A four-state model of the quadrupole moment Θ_xx of H₂NB, bounded by hand

H₂NB is planar (yz), with N–B in that order along the twofold axis z. It has N–H = 1.02 Å, N–B = 1.38 Å and ∠HNB = 123°. Take the Coulomb Hamiltonian Ĥ of 8 electrons (6 more are frozen) in 8 orbitals: 4a₁² 1b₂² 1b₁² 5a₁² of Hartree–Fock (RHF) in cc-pVDZ, and the lowest 4 of the 5 virtual combinations closest to the STO-3G space. A is the quadrupole moment Θ_xx, ½Σq(3x² − r²) over all charges q, about the centre of nuclear charge (in ea₀²).

Keep only the RHF determinant Φ and the normalized parts 5a₁² → 2b₂² of ĤΦ, 1b₂ → 3b₂ of AΦ and 5a₁² → 2b₁² of ĤΦ. In that order, rounding defines a finite model. With rows separated by semicolons, the energy above Φ's, in 0.01 Eh, is
H = [0, 6, 0, 6; 6, 44, 0, 3; 0, 0, 103, 0; 6, 3, 0, 59],
and A = −0.367 + 0.1B, with
B = [0, 0, 20, 0; 0, −24, 0, 0; 20, 0, 9, 0; 0, 0, 0, −64].
Enclose ⟨B⟩ in the lowest eigenvector ψ of H, whose eigenvalue is E₀. Bounds are rounded outwards.

The bounds on s² and 2sΔ, and the second proof's energy U, are rounded up before they are used. Widths and the percentage come from the printed numbers.

Without its first row and column, H has Gershgorin discs that start at 44 − 3 = 41, 103 and 59 − 3 = 56. By interlacing, its second eigenvalue is at least β = 41. The discs of B give −64 ≤ B ≤ 29. A trial vector with mean energy U and variance σ² is within an angle of ψ whose sine s obeys s² ≤ σ²/(σ² + (β − U)²). If B has mean b and variance Δ² in it, splitting ψ along and across it gives b − 2sΔ − s²(b + 64) ≤ ⟨B⟩ ≤ b + 2sΔ + s²(29 − b).

Φ itself has U = b = 0, σ² = 6² + 6² = 72 and Δ² = 20² = 400. So s² ≤ 72/(72 + 41²) ≈ 0.0411, 2sΔ ≤ 8.11, and ⟨B⟩ lies in [−11, 10].

First-order perturbation theory gives (1, −6/44, 0/103, −6/59), and 20 times that rounds to v = (20, −3, 0, −2). Then v·v = 413, Hv = (−30, −18, 0, −7) and Bv = (0, 72, 400, 128), so U = −532/413 ≈ −1.28814, σ² = 1273/413 − U² ≈ 1.4230, b = −472/413 ≈ −1.143 and Δ² = 181568/413 − b² ≈ 438.3. So s² ≤ 1.4230/(1.4230 + 42.288²) ≈ 0.000796, 2sΔ ≤ 1.19, and ⟨B⟩ lies in [−2.4, 0.1].

Correcting each entry but the first by its residual over H_ii − U gives (20, −3 + 21.9/45.3, 0/104.3, −2 + 9.6/60.3), and 5 times that rounds to v = (100, −13, 0, −9). Then v·v = 10250, Hv = (−132, 1, 0, 30) and Bv = (0, 312, 2000, 576), so U = −13483/10250 ≈ −1.3154146, σ² = 18325/10250 − U² ≈ 0.057489, b = −9240/10250 ≈ −0.901 and Δ² = 4429120/10250 − b² ≈ 431.3. So s² ≤ 0.057489/(0.057489 + 42.315²) ≈ 3.22×10⁻⁵, 2sΔ ≤ 0.236, and ⟨B⟩ lies in [−1.14, −0.66].

A second proof needs no gap. If H + λB − L is positive, its mean in ψ gives λ⟨B⟩ ≥ L − E₀ ≥ L − U, with U = −1.3154 from the last v. Each L is just under the lowest eigenvalue of H + λB, found numerically, at the best of 12 round λ of each sign. For λ = 0.02 and L = −1.3367 that matrix is [1.3367, 6, 0.4, 6; 6, 44.8567, 0, 3; 0.4, 0, 104.5167, 0; 6, 3, 0, 59.0567]. Eliminating from the last row up, exactly but shown rounded, leaves [0.72712, 5.69521, 0.4; 5.69521, 44.7043, 0; 0.4, 0, 104.5167], then [0.72559, 5.69521; 5.69521, 44.7043], and finally 0.72559 − 5.69521²/44.7043 ≈ 3×10⁻⁵. All pivots are positive, so ⟨B⟩ ≥ (−1.3367 + 1.3154)/0.02 = −1.065.

For λ = −0.02 and L = −1.3001 that matrix is [1.3001, 6, −0.4, 6; 6, 45.7801, 0, 3; −0.4, 0, 104.1201, 0; 6, 3, 0, 61.5801]. Eliminating from the last row up, exactly but shown rounded, leaves [0.7155, 5.7077, −0.4; 5.7077, 45.63395, 0; −0.4, 0, 104.1201], then [0.71396, 5.7077; 5.7077, 45.63395], and finally 0.71396 − 5.7077²/45.63395 ≈ 6×10⁻⁵. All pivots are positive, so ⟨B⟩ ≤ (−1.3001 + 1.3154)/(−0.02) = −0.765.

The second proof's interval is 1.6 times narrower than the first proof's best. Together they put ⟨B⟩ in [−1.065, −0.765], and this model's ⟨A⟩ in [−0.4735, −0.4435] ea₀². Diagonalization (uncertified) gives E₀ = −1.3166, a second eigenvalue of 43.9 against β = 41, and ⟨B⟩ = −0.916, of whose size the width is 33%. With all ¹A₁ states of these orbitals, ⟨A⟩ would be −0.42; the bounds cover neither the truncation nor the rounding.